A particle in a polyomino of 17 squares

· A B C ·
· D E F ·
G H I J K
L M N O P
Q · · · ·

A to Q are unit squares. Bound the lowest eigenvalue λ of the continuum −∇² in the lettered region, with ψ = 0 on its walls. How is the kinetic energy shared between the directions?

Bounds, including the ranges in percent, are rounded outwards (lower ones down, upper ones up). Gaps and those ranges come from the printed bounds.

Enlarging the region lowers λ, so the enclosing 5×5 box gives λ ≥ π²(1/25 + 1/25) ≥ 0.7895. Rounding it into a disc of the same area 17 also lowers it (Faber–Krahn), so λ ≥ 2.4048²π/17 ≥ 1.068. Along a wall-to-wall chord of length ℓ, the kinetic energy is at least π²/ℓ² per unit probability. Summed over the axis-parallel chords through a point, 1/ℓ² is 1/25 + 1/16 = 41/400 in H, I, J, M, N and O; 1/25 + 1/9 = 34/225 in G and L; 1/16 + 1/9 = 25/144 in A, B, C, D, E and F; 1/25 + 1/4 = 29/100 in K and P; 1/9 + 1 = 10/9 in Q. So λ ≥ 41π²/400 ≥ 1.011.

The inscribed 3×4 rectangle ABCDEFHIJMNO gives λ ≤ 25π²/144 ≤ 1.714. A better trial state mixes the normalized ground states of two rectangles, each extended by zero: u₁ on ABCDEFHIJMNO (3×4, level 1.714) and u₂ on GHIJKLMNOP (5×2, level 2.863). Where they overlap, (∫uᵢuⱼ, ∫∇uᵢ·∇uⱼ) is (0.543, 0.550) for u₁u₂. These are rounded to the safe side, and ψ = 10u₁ + 3u₂ has ∫ψ² ≥ 141.58 and ∫|∇ψ|² ≤ 230.167, so λ ≤ 1.626.

Hersch's method gives each shared edge its own number p, and adds p∫ψ² over that edge to the energy on one side and −p∫ψ² on the other, which changes nothing in total. Each square then separates into intervals with these Robin coefficients at their ends (∞ at walls), and λ is at least the lowest square's level. The table gives each interval's two coefficients and its ground state, with rounded constants and coordinates measured within the square, and adds up the exact levels, each rounded down.

square | x ends: ground state | y ends: ground state | level ≥
A | (∞, −0.63): sin(1.02x) | (−0.87, ∞): sin(0.616(1−y)) | 1.031 + 0.380 = 1.411
B | (0.63, 0.63): cos(1.07x − 0.53) | (−0.91, ∞): sin(0.515(1−y)) | 1.138 + 0.265 = 1.403
C | (−0.63, ∞): sin(1.02(1−x)) | (−0.87, ∞): sin(0.616(1−y)) | 1.031 + 0.380 = 1.411
D | (∞, −0.48): sin(1.19x) | (−0.47, 0.87): sinh(0.0886(1−y) + 0.10) | 1.407 − 0.008 = 1.399
E | (0.48, 0.49): cos(0.947x − 0.47) | (−0.14, 0.91): cos(0.713y + 0.19) | 0.896 + 0.507 = 1.403
F | (−0.49, ∞): sin(1.18(1−x)) | (−0.45, 0.87): sin(0.158(1−y) + 0.18) | 1.382 + 0.024 = 1.406
G | (∞, −1.59): sinh(1.41x) | (0.52, ∞): sin(1.85(1−y)) | −1.993 + 3.405 = 1.412
H | (1.59, −0.36): sin(0.680x + 0.40) | (0.56, 0.47): cos(0.973y − 0.52) | 0.462 + 0.945 = 1.407
I | (0.36, 0.37): cos(0.829x − 0.41) | (0.69, 0.14): cos(0.847y − 0.68) | 0.687 + 0.717 = 1.404
J | (−0.37, 1.61): sin(0.672(1−x) + 0.40) | (0.6, 0.45): cos(0.980y − 0.55) | 0.451 + 0.960 = 1.411
K | (−1.61, ∞): sinh(1.44(1−x)) | (0.58, ∞): sin(1.87(1−y)) | −2.069 + 3.501 = 1.432
L | (∞, −0.67): sin(0.963x) | (2.92, −0.52): sin(0.695y + 0.23) | 0.927 + 0.482 = 1.409
M | (0.67, −0.26): cos(0.455x − 0.97) | (∞, −0.56): sin(1.10y) | 0.207 + 1.209 = 1.416
N | (0.26, 0.29): cos(0.725x − 0.34) | (∞, −0.69): sin(0.935y) | 0.525 + 0.874 = 1.399
O | (−0.29, 0.91): sin(0.542(1−x) + 0.54) | (∞, −0.6): sin(1.05y) | 0.294 + 1.108 = 1.402
P | (−0.91, ∞): sin(0.515(1−x)) | (∞, −0.58): sin(1.08y) | 0.265 + 1.159 = 1.424
Q | (∞, ∞): sin(πx) | (∞, −2.92): sinh(2.90y) | 9.869 − 8.425 = 1.444

Hence λ ≥ 1.399, set by D and N. Subdividing tightens this. Each row below uses the optimal p on its grid for the lower bound, and Rayleigh–Ritz with piecewise biquadratic functions for the upper one. Graded parts grow as 1:3:5:… from both ends.

parts per side | numbers p | functions | lower | upper | gap/upper | time
1 | 24 | 49 | 1.406 | 1.480 | 5.0% | 8 ms
2 equal | 116 | 233 | 1.435 | 1.472 | 2.5% | 30 ms
4 equal | 504 | 1009 | 1.452 | 1.470 | 1.2% | 50 ms
8 equal | 2096 | 4193 | 1.4608 | 1.4680 | 0.49% | 0.2 s
8 graded | 2096 | 4193 | 1.4635 | 1.4674 | 0.27% | 0.1 s
16 graded | 8544 | 17089 | 1.4661 | 1.4673 | 0.082% | 0.9 s

The certificate's 1.399 closes 83% of the gap between Faber–Krahn's 1.068 and the upper bound 1.4673.

Let T be the ground state's kinetic energy along the x axis. Multiplying that term by t is the same as dividing lengths along the axis by √t, and the new level is at most 1.4673 + (t − 1)T.

t | lower | upper | hence
0.25 | 0.85818 | 0.85866 | T ≤ 0.813
0.64 | 1.1888 | 1.1901 | T ≤ 0.774
0.81 | 1.3223 | 1.3239 | T ≤ 0.764
1.21 | 1.6169 | 1.6192 | T ≥ 0.712
1.44 | 1.7755 | 1.7782 | T ≥ 0.700
4 | 3.2183 | 3.2228 | T ≥ 0.583

With 1.4661 ≤ λ ≤ 1.4673, T is 48% to 53% of λ along x (the best trial state has 50.4%).